Ground-state phase diagram of the Ising model on the stacked kagome lattice

The infinite stacked kagome lattice consists of the integer points (x, y, z) with x and y not both even, with metric R² = x² + xy + y² + z². Each site has a spin σ = ±1, and H = Σ J σᵢσⱼ, counting each pair once, with couplings labelled by symmetry class.

class | R² | example | pairs per site
1 | 1 | (1,0,0) to (0,1,0), Δz = 0 | 2
1′ | 1 | (1,0,0) to (1,0,1), Δz = ±1 | 1
3 | 3 | (−1,0,0) to (0,1,0) | 2
4′ | 4 | (0,1,0) to (2,1,0), ends share 1 class-1 neighbour | 2

Bound the ground-state energy per site, E₀, for all real J₁, J₁′, J₃ and J₄′.

With spatial averages C = ⟨σᵢσⱼ⟩, the energy per site is E = 2J₁C₁ + J₁′C₁′ + 2J₃C₃ + 2J₄′C₄′. An inequality that holds in every state of a small cluster can be averaged over all the cluster's symmetry images. That makes it a linear constraint on these moments in any configuration, periodic or not. Below, a, b, c, … are the values on a cluster's sites, in order, and brackets give the classes of their pairs.

On the straight row a (0,1,0), b (1,1,0), c (2,1,0) [ab, bc in class 1; ac in 4′], ⟨(a−b+c)²⟩ = 3 − 4C₁ + 2C₄′ ≥ 1, as the sum is odd, so L₁ = 1 − 2C₁ + C₄′ ≥ 0.
On the triangle a (1,0,0), b (−1,1,0), c (0,1,0) [ac, bc in 1; ab in 3], (a+b−c)² ≥ 1 gives L₂ = 1 − 2C₁ + C₃ ≥ 0.
On (1,0,0), (0,1,0), (2,1,0) [ab in 1; ac in 3; bc in 4′], (b+c−a)² ≥ 1 gives L₃ = 1 − C₁ − C₃ + C₄′ ≥ 0.
On the sites of L₃, (a−b+c)² ≥ 1 gives L₄ = 1 − C₁ + C₃ − C₄′ ≥ 0.
On (1,−1,0), (−1,0,0), (0,1,0) [all pairs in class 3], (a+b+c)² ≥ 1 gives L₅ = 1 + 3C₃ ≥ 0.
On the sites of L₃, (a+b−c)² ≥ 1 gives L₆ = 1 + C₁ − C₃ − C₄′ ≥ 0.
On the sites of L₁, (a+b+c)² ≥ 1 gives L₇ = 1 + 2C₁ + C₄′ ≥ 0.
On (1,0,0), (0,1,0), (1,1,0) [all pairs in class 1], (a+b+c)² ≥ 1 gives L₈ = 1 + 3C₁ ≥ 0.
On a (1,0,0), b (0,1,0), c (1,1,0), d (2,1,0), e (1,2,0) [ab, ac, bc, cd, ce, de in 1; ad, be in 3; ae, bd in 4′], ⟨(a+b−c+d+e)²⟩ = 5 − 4C₁ + 4C₃ + 4C₄′ ≥ 1, so L₉ = 1 − C₁ + C₃ + C₄′ ≥ 0.
On the sites of L₉, ⟨(a+b+c+d+e)²⟩ = 5 + 12C₁ + 4C₃ + 4C₄′ ≥ 1, so L₁₀ = 1 + 3C₁ + C₃ + C₄′ ≥ 0.

These, with the obvious 1 + C₁′ ≥ 0 and 1 − C₁′ ≥ 0, enclose a polytope with 18 vertices. As E is linear, its least value at a vertex bounds E₀ from below.

vertex | k with Lₖ = 0 | C₁ | C₁′ | C₃ | C₄′ | E
I | 1, 2, 3, 4, 6 | 1 | 1 | 1 | 1 | 2J₁ + J₁′ + 2J₃ + 2J₄′
II | 4, 5, 6, 8 | −1/3 | 1 | −1/3 | 1 | (3J₁′ + 6J₄′ − 2J₁ − 2J₃)/3
III | 1, 2, 3, 4, 6 | 1 | −1 | 1 | 1 | 2J₁ − J₁′ + 2J₃ + 2J₄′
IV | 2, 4, 5 | 1/3 | 1 | −1/3 | 1/3 | (2J₁ + 3J₁′ − 2J₃ + 2J₄′)/3
V | 1, 2, 5, 9 | 1/3 | 1 | −1/3 | −1/3 | (2J₁ + 3J₁′ − 2J₃ − 2J₄′)/3
VI | 1, 2, 5, 9 | 1/3 | −1 | −1/3 | −1/3 | (2J₁ − 3J₁′ − 2J₃ − 2J₄′)/3
VII | 7, 8, 10 | −1/3 | 1 | 1/3 | −1/3 | (3J₁′ + 2J₃ − 2J₁ − 2J₄′)/3
VIII | 5, 8, 10 | −1/3 | 1 | −1/3 | 1/3 | (3J₁′ + 2J₄′ − 2J₁ − 2J₃)/3
IX | 7, 8, 10 | −1/3 | −1 | 1/3 | −1/3 | (2J₃ − 2J₁ − 3J₁′ − 2J₄′)/3
X | 4, 5, 6, 8 | −1/3 | −1 | −1/3 | 1 | (6J₄′ − 2J₁ − 3J₁′ − 2J₃)/3
XI | 3, 6, 7, 8 | −1/3 | 1 | 1 | −1/3 | (3J₁′ + 6J₃ − 2J₁ − 2J₄′)/3
XII | 2, 4, 5 | 1/3 | −1 | −1/3 | 1/3 | (2J₁ − 3J₁′ − 2J₃ + 2J₄′)/3
XIII | 1, 3, 7, 9, 10 | 0 | 1 | 0 | −1 | J₁′ − 2J₄′
XIV | 5, 9, 10 | 0 | 1 | −1/3 | −2/3 | (3J₁′ − 2J₃ − 4J₄′)/3
XV | 5, 8, 10 | −1/3 | −1 | −1/3 | 1/3 | (2J₄′ − 2J₁ − 3J₁′ − 2J₃)/3
XVI | 3, 6, 7, 8 | −1/3 | −1 | 1 | −1/3 | (6J₃ − 2J₁ − 3J₁′ − 2J₄′)/3
XVII | 1, 3, 7, 9, 10 | 0 | −1 | 0 | −1 | −J₁′ − 2J₄′
XVIII | 5, 9, 10 | 0 | −1 | −1/3 | −2/3 | (−3J₁′ − 2J₃ − 4J₄′)/3

Periodic structures realize these:
I: σ = +1 everywhere.
II: σ = −1 only where x ≡ 0 mod 2 (3-site cell).
III: σ = −1 only where z ≡ 0 mod 2 (6-site cell).
IV: σ = −1 only where y ≡ 1 mod 4 (6-site cell).
V: σ = −1 only where y ≡ 0, 1 mod 4 (6-site cell).
VI: σ = −1 only where y + 2z ≡ 0, 3 mod 4 (6-site cell).
VII: σ = −1 only where 2x + y ≡ 0, 1 mod 4 (6-site cell).
VIII: σ = −1 only at (1,0,0), (0,1,0), (0,3,0), with periods (0,0,1), (2,0,0), (−2,4,0) (6-site cell).
IX: σ = −1 only where 2x + y + 2z ≡ 0, 1 mod 4 (6-site cell).
X: σ = −1 only where x + y + z ≡ 0 mod 2 (6-site cell).
XI: σ = +1 only where x − y ≡ 0 mod 3 (9-site cell).
XII: σ = −1 only at (1,0,0), (0,1,0), (1,1,0), (1,2,0), (0,3,1), (1,3,1), with periods (2,0,0), (0,0,2), (−2,4,0) (12-site cell).
XIII: σ = −1 only at (1,0,0), (3,0,0), (0,1,0), (1,1,0), (0,3,0), (3,3,0), with periods (0,0,1), (4,0,0), (0,4,0) (12-site cell).
XIV: σ = −1 only where 3x + y ≡ 0, 1, 3, 4 mod 8 (12-site cell).
XV: σ = −1 only at (1,0,0), (0,1,0), (0,3,0), (1,1,1), (1,2,1), (1,3,1), with periods (2,0,0), (0,0,2), (−2,4,0) (12-site cell).
XVI: σ = −1 only where 2x − 2y + 3z ≡ 0, 1, 2 mod 6 (18-site cell).
XVII: σ = −1 only at (1,0,0), (3,0,0), (0,1,0), (1,1,0), (0,3,0), (3,3,0), (2,1,1), (3,1,1), (1,2,1), (3,2,1), (1,3,1), (2,3,1), with periods (0,0,2), (4,0,0), (0,4,0) (24-site cell).
XVIII: σ = −1 only at (1,0,0), (3,0,0), (0,1,0), (1,1,0), (0,3,0), (1,5,0), (2,1,1), (3,1,1), (1,2,1), (1,3,1), (1,4,1), (0,5,1), with periods (0,0,2), (2,2,0), (4,−4,0) (24-site cell).

As all 18 are realized, the bound is always exact. A realized vertex is a ground state wherever no adjacent vertex (in brackets) is lower, for example:
XVI: J₁ + J₄′ ≥ 0 (III), J₃ ≤ 0 (IX), J₄′ ≥ J₃ (X), J₁′ ≥ 0 (XI), J₁ ≥ 3J₃ + 2J₄′ (XVII).
XVII: J₁ + J₃ + 2J₄′ ≥ 0 (III), J₁ + 2J₄′ ≥ J₃ (VI), J₃ + 2J₄′ ≥ J₁ (IX), J₁′ ≥ 0 (XIII), 3J₃ + 2J₄′ ≥ J₁ (XVI), J₄′ ≥ J₃ (XVIII).
XVIII: J₁ + J₄′ ≥ 0 (VI), J₁′ ≥ 0 (XIV), 3J₄′ ≥ J₁ (XV), J₃ ≥ J₄′ (XVII).

The last table starts from the box in which each moment has its own range, and admits the Lₖ by cluster size. It counts the region's vertices and those that a structure realizes. The searches whose results were kept took 0.8 s.

inequalities | vertices | realized | relative volume
none | 16 | 2 | 7.20
up to 3 sites | 16 | 12 | 1.04
up to 5 sites | 18 | 18 | 1.00